Relaxation rate of a birth–death process with pairwise autocatalysis

A count n = 0, 1, 2, … rises by one at rate b(n) = 3 + 4n + 0.2n(n − 1) (inflow + division + pairwise autocatalysis) and falls by one at rate d(n) = 3n/(n + 6) + n(n + 6) (Michaelis–Menten removal + recombination with an excess partner). Bound the generator's gap Δ, with no cut-off on n.

Bounds are rounded outwards (lower ones down, upper ones up), and the constant B in Hardy's inequality is rounded up. Percentages come from the printed bounds.

For any observable f, the differences f(n+1) − f(n) decay under a tridiagonal matrix whose row n is −d(n), a(n) = b(n) + d(n+1), −b(n+1). Constants drop out, so its lowest level is Δ. A positive trial vector with successive ratios v(n) gives Chen's Barta-type bound Δ ≥ inf κ(n), κ = a(n) − d(n)/v(n−1) − b(n+1)v(n).
With v = 1, κ = (8n³ + 119n² + 531n + 720)/[5(n + 6)(n + 7)], and runs 24/7, 4.92, 6.45, 8, 526/55, 245/22, …. Its least value is at n = 0, so Δ ≥ 24/7.

From π(n+1)/π(n) = b(n)/d(n+1), the equilibrium π runs 0.594, 0.240, 0.100, 0.041, 0.016, 0.0061, 0.0022, …, with median 0. Hardy's inequality gives Δ ≥ 1/(4B), where B is the largest product of a tail's probability and the resistance Σ1/(πb) between it and the median. From the unrounded π, the largest is 0.4063 × 0.5615 for n ≥ 1. So Δ ≥ 1/(4 × 0.229) ≥ 1.09.

To force κ ≥ x, take p(n) = b(n+1)v(n) from the pivots p(n) = a(n) − x − b(n)d(n)/p(n−1):
n | b | d | a | p at x = 5, rounded down | at 5.1, up
0 | 3 | 0 | 73/7 | 5.42 | 5.33
1 | 7 | 52/7 | 23.75 | 9.15 | 8.9
2 | 11.4 | 16.75 | 39.4 | 13.5 | 12.9
3 | 16.2 | 28 | 57.4 | 18.8 | 17.2
4 | 21.4 | 41.2 | 4277/55 | 25.8 | 21.5
5 | 27 | 620/11 | 100.5 | 36.5 | 24.7
6 | 33 | 73.5 | 1633/13 | – | 22.4
7 | 39.4 | 1204/13 | 5359/35 | – | −14.8
As p(5) ≥ b(6), continue with v = 1. Then κ(6 + j) − 5 ≥ (8j³ + 238j² + 2198j + 6018)/[5(j + 12)(j + 13)] ≥ 0, so Δ ≥ 5. The pivot −14.8 shows that a finite block has a level at or below 5.1, so Δ ≤ 5.1.

The same two tests, with x optimized:
pivots kept | tail v | Δ ≥ | Δ ≤ | width over the best upper bound | seconds
2 | 1 | 4.11 | 7.28 | 63% | 0.1
4 | 1 | 4.85 | 5.54 | 14% | 0.1
6 | 1 | 5.039 | 5.157 | 2.3% | 0.1
8 | 1 | 5.0665 | 5.084 | 0.35% | 0.1
10 | 1 | 5.06979 | 5.0719 | 0.042% | 0.1
12 | 1 | 5.07014 | 5.07038 | 0.0047% | 0.1
14 | 1 | 5.07017 | 5.07020 | <0.001% | 0.1

So 5.07017 ≤ Δ ≤ 5.07020, a width of under 0.001% of the upper bound. Hardy reaches 21% of that bound, and v = 1 reaches 68%. The test function n has ⟨b⟩/Var n ≈ 5.896/1.104, about 1.05 times that bound (uncertified).